The three lowest ³S levels of Li⁺, with all forces screened at κ = 0.1

Two electrons move in continuous space around a fixed nucleus of charge 3. In atomic units,
H = p₁²/2 + p₂²/2 − 3exp(−0.1r₁)/r₁ − 3exp(−0.1r₂)/r₂ + exp(−0.1r₁₂)/r₁₂.
The ³S sector has L = 0, even parity and antisymmetry in the positions of 1 and 2. Its continuum starts at E∞, the screened 1s energy of Li²⁺. Enclose its lowest levels E₁ ≤ E₂ ≤ E₃, relative to the binding energies Bₖ = E∞ − Eₖ, taking the bound on E₄ from a homotopy.

Bounds and the final ranges are rounded outwards (lower ends down, upper ends up), but Ritz values along the path to the nearest. Gaps, shortfalls and margins come from the printed numbers, unless stated otherwise.

The start. Dropping exp(−0.1r₁₂)/r₁₂ leaves H(0), two electrons in −3exp(−0.1r)/r. Counting nodes in interval arithmetic gives −4.207340521 ≤ E∞ ≤ −4.207340520. Every other orbital lies above −0.86, and twice that exceeds E∞, so below E∞ one electron stays in 1s. Screening raises a level by between 0 and 0.3:
orbital | Coulomb | screened ≥ | Coulomb + 0.3
2s | −1.125000 | −0.852949 | −0.825000
3s | −0.500000 | −0.258496 | −0.200000
4s | −0.281250 | −0.076563 | 0.018750
5s | −0.180000 | −0.015179 | 0.120000
There is no 6s level below −0.0006.
Adding E∞, the lowest ³S levels of H(0) are at least −5.06029 (1s2s), −4.46584 (1s3s), −4.28391 (1s4s), −4.22252 (1s5s) and −4.20795 (all the rest).

The homotopy. H(t) = H(0) + t exp(−0.1r₁₂)/r₁₂ increases with t, so a lower bound on a level holds for all later t. Each step picks a t at which level j is still under the known bound ρ on level j + 1, and bounds level j by Temple's inequality, Eⱼ ≥ ⟨H⟩ − σ²/(ρ − ⟨H⟩), for a function of 81 terms with variance σ². It starts from H(0)'s level 5, and rounds each bound down:
t | known | ⟨H(t)⟩ | σ² | new
0.82 | E₅ ≥ −4.20795 | −4.208701 | 5.41e-7 | E₄ ≥ −4.20943
So the index falls from 5 to 4, and that level's Ritz value at t = 1 is −4.20768.

The lowest Ritz values along the path, in the homotopy's space of 81 terms:
t | E₁ | E₂ | E₃ | E₄
0 | −5.06029 | −4.46583 | −4.28390 | −4.22252
0.25 | −4.94607 | −4.42059 | −4.26570 | −4.21664
0.5 | −4.83790 | −4.37933 | −4.24997 | −4.21224
0.75 | −4.73597 | −4.34213 | −4.23670 | −4.20928
1 | −4.64057 | −4.30908 | −4.22591 | −4.20768

Temple and Lehmann. Take the bound on E₄ as ρ = −4.20943. No level lies between E₃ and ρ, so (H − E₃)(H + 4.20943) ≥ 0. Any ψ with ⟨H⟩ < −4.20943 and variance σ² then gives E₃ ≥ ⟨H⟩ − σ²/(−4.20943 − ⟨H⟩). Temple's bound uses the third Rayleigh–Ritz function, and Lehmann's the function that maximizes the right-hand side, among
ψ = P(Ω) exp(−3r₁ − 0.5r₂) + P(Ω − 2) exp(−4.5r₁ − 4.5r₂) − (1 ↔ 2),
where each P(n) is any polynomial of degree n in r₁, r₂, r₁₂ (absent for n < 0). The table gives the Ritz upper bound, that function's variance, the two lower bounds, and the gap from Lehmann to Ritz.
Ω | terms | Ritz | σ² | Temple | Lehmann | gap/B₃ | seconds
1 | 4 | 0.469 | 10.1 | – | – | – | 0.05
2 | 10 | −4.014 | 2.14 | – | – | – | 0.08
3 | 21 | −4.223 | 3.86e-4 | −4.252 | −4.245 | 1.2 | 0.2
4 | 38 | −4.2247 | 0.00721 | −4.70 | −4.236 | 0.61 | 0.5
5 | 63 | −4.22577 | 3.00e-4 | −4.245 | −4.22649 | 0.039 | 1
6 | 97 | −4.22587 | 3.36e-4 | −4.247 | −4.22610 | 0.012 | 3
7 | 142 | −4.225904 | 3.12e-5 | −4.2278 | −4.225933 | 0.0016 | 5
8 | 199 | −4.2259087 | 1.26e-5 | −4.22668 | −4.2259146 | 3.2e-4 | 9
Up to Ω = 2 the Ritz value exceeds −4.20943, so no lower bound is given. Interval arithmetic certifies −4.2259146 ≤ E₃ ≤ −4.2259087, and the upper bound gives the scale B₃ ≈ 0.01857.

A certificate of 10 terms:
ψ = (1 − 3.26r₂ − 0.163r₁₂ + 1.44r₂² − 0.000373r₁r₁₂ + 0.0348r₁₂² − 0.139r₂³ − 0.00205r₁₂³) exp(−3r₁ − 0.5r₂) + (0.692r₂ + 1.85r₂²) exp(−4.5r₁ − 4.5r₂) − (1 ↔ 2)
has ⟨H⟩ ≈ −4.2235 and σ² ≈ 3.32e-4. Subtracting 3.32e-4/0.01407 gives E₃ ≥ −4.248, which is 1.2 B₃ short of the upper bound. Refitting without each term in turn, with unrounded coefficients, multiplies the shortfall by 3.1, 4.0, 2.4, 4.1, 1.0, 2.0, 4.3, 1.6, 1.3, 1.2.

What mattered for E₃. With the space at Ω = 6 restricted in one way at a time, the unrounded bounds lie this far from the unrounded Ritz value at Ω = 8, in units of B₃:
restriction | terms | Ritz above | Lehmann below
full space | 97 | 0.0019 | 0.010
without exp(−4.5r₁ − 4.5r₂) | 84 | 0.0030 | 0.043
no r₁₂ in P | 34 | 0.0052 | 0.84
even powers of r₁₂ in P | 58 | 0.0025 | 0.49
P linear in r₁₂ | 59 | 0.0019 | 0.069
P quadratic in r₁₂ | 76 | 0.0019 | 0.013

Level 2. The lower bound on E₃, rounded down, now serves as ρ = −4.226, with
ψ = P(Ω) exp(−3r₁ − 0.67r₂) + P(Ω − 2) exp(−4.5r₁ − 4.5r₂) − (1 ↔ 2).
Ω | terms | Ritz | σ² | Temple | Lehmann | gap/B₂ | seconds
1 | 4 | −4.10 | 2.25 | – | – | – | 0.05
2 | 10 | −4.3086 | 0.00404 | −4.358 | −4.3180 | 0.092 | 0.08
3 | 21 | −4.3088 | 0.00214 | −4.335 | −4.3118 | 0.029 | 0.3
4 | 38 | −4.309076 | 6.30e-5 | −4.30984 | −4.30938 | 0.0030 | 0.6
5 | 63 | −4.309078 | 2.00e-5 | −4.30932 | −4.309147 | 6.8e-4 | 1
6 | 97 | −4.30907904 | 3.653e-6 | −4.309124 | −4.309094 | 1.5e-4 | 3
7 | 142 | −4.30907909 | 6.64e-7 | −4.3090871 | −4.3090811 | 2.0e-5 | 6
8 | 199 | −4.30907909 | 8.41e-8 | −4.3090802 | −4.30907935 | 2.6e-6 | 10
Up to Ω = 1 the Ritz value exceeds −4.226, so no lower bound is given. At Ω = 2, by the unrounded values, Lehmann gives up about 2.7e-4 in ⟨H⟩ to cut σ² from 0.00404 to 7.83e-4. So −4.30907935 ≤ E₂ ≤ −4.30907909, and the upper bound gives the scale B₂ ≈ 0.1017.

A certificate of 9 terms:
ψ = (1 − 2.5r₂ − 0.16r₁₂ + 0.83r₂² + 0.027r₁₂² − 0.035r₂³ + 0.0031r₂³r₁₂ − 0.0018r₂²r₁₂²) exp(−3r₁ − 0.67r₂) + (0.8r₂r₁₂) exp(−4.5r₁ − 4.5r₂) − (1 ↔ 2)
has ⟨H⟩ ≈ −4.30891 and σ² ≈ 4.82e-4. Subtracting 4.82e-4/0.08291 gives E₂ ≥ −4.3148, which is 0.056 B₂ short of the upper bound. Refitted without each term in turn, the shortfall grows by factors of 4.2, 5.7, 3.9, 3.8, 2.6, 1.3, 1.1, 1.2, 1.5.

Uncertified moments of three trial functions for E₂, where a cusp is the mean logarithmic slope of ψ at contact:
function | Ritz, Ω = 2 | Lehmann, Ω = 2 | Ritz, Ω = 8
⟨r₁⟩ = ⟨r₂⟩ | 3.484 | 3.530 | 3.473
⟨r₁₂⟩ | 6.494 | 6.584 | 6.472
⟨1/r₁₂⟩ | 0.1949 | 0.1875 | 0.1980
cusp in r₁ (Kato's value: −3) | −2.997 | −3.000 | −3.000

Level 1. The lower bound on E₂, rounded down, now serves as ρ = −4.31, with
ψ = P(Ω) exp(−3r₁ − 1.3r₂) + P(Ω − 2) exp(−4.5r₁ − 4.5r₂) − (1 ↔ 2).
Ω | terms | Ritz | σ² | Temple | Lehmann | gap/B₁ | seconds
0 | 1 | −4.17 | 5.27 | – | – | – | 0.04
1 | 4 | −4.633 | 0.0479 | −4.79 | −4.666 | 0.076 | 0.05
2 | 10 | −4.6403 | 0.00275 | −4.6487 | −4.6418 | 0.0035 | 0.08
3 | 21 | −4.64056 | 2.88e-4 | −4.64144 | −4.64071 | 3.5e-4 | 0.3
4 | 38 | −4.640572 | 1.36e-5 | −4.640614 | −4.640595 | 5.3e-5 | 0.6
6 | 97 | −4.64057287 | 6.49e-7 | −4.6405749 | −4.64057370 | 1.9e-6 | 3
Up to Ω = 0 the Ritz value exceeds −4.31, so no lower bound is given. At Ω = 2, by the unrounded values, Lehmann gives up about 5.7e-4 in ⟨H⟩ to cut σ² from 0.00275 to 6.47e-4. So −4.64057370 ≤ E₁ ≤ −4.64057287, and the upper bound gives the scale B₁ ≈ 0.4332.

A certificate of 8 terms:
ψ = (r₂ + 0.984r₁ + 0.155r₁₂ + 0.857r₂² − 0.884r₁r₂ + 0.272r₁r₁₂ + 0.212r₁r₂r₁₂ − 0.117r₁r₁₂²) exp(−3r₁ − 1.3r₂) − (1 ↔ 2)
has ⟨H⟩ ≈ −4.64040 and σ² ≈ 4.12e-4. Subtracting 4.12e-4/0.3304 gives E₁ ≥ −4.6417, which is 0.0026 B₁ short of the upper bound. Refitted without each term in turn, the shortfall grows by factors of 29, 21, 9.1, 130, 15, 3.2, 4.1, 2.4.

Where the slack in E₁ is. By quadrature, each range of the larger distance holds these shares of the Ritz function's probability and variance:
max(r₁, r₂) | probability at Ω = 4 | σ² at Ω = 2 | σ² at Ω = 4
below 0.2 | < 0.1% | 4.6% | 0.9%
0.2 to 0.7 | 0.2% | 43.5% | 17.5%
0.7 to 3 | 71.7% | 42.2% | 70.1%
3 to 6 | 27.6% | 8.9% | 10.7%
above 6 | 0.5% | 0.8% | 0.8%

What the starting level buys:
start at t = 0 | steps in t | E₄ ≥ | margin over E₃'s upper bound, in B₃
E₄ ≥ −4.22252 | none | −4.22252 | 0.18
E₅ ≥ −4.20795 | 0.82 | −4.20943 | 0.89

What follows. One unit of energy is about 27.211 eV, and the approximate values come from the lower ends. The last 2 columns show how far each lower bound falls short of the best upper one, divided by that level's scale.
k | Bₖ | ≈ Bₖ in eV | H(0) | Lehmann
1 | 0.43323234 to 0.43323318 | 11.8 | 0.97 | 1.9e-6
2 | 0.10173856 to 0.10173883 | 2.77 | 1.5 | 2.6e-6
3 | 0.0185681 to 0.0185741 | 0.505 | 3.1 | 3.2e-4
The fourth ³S level is bound by at most 0.0021.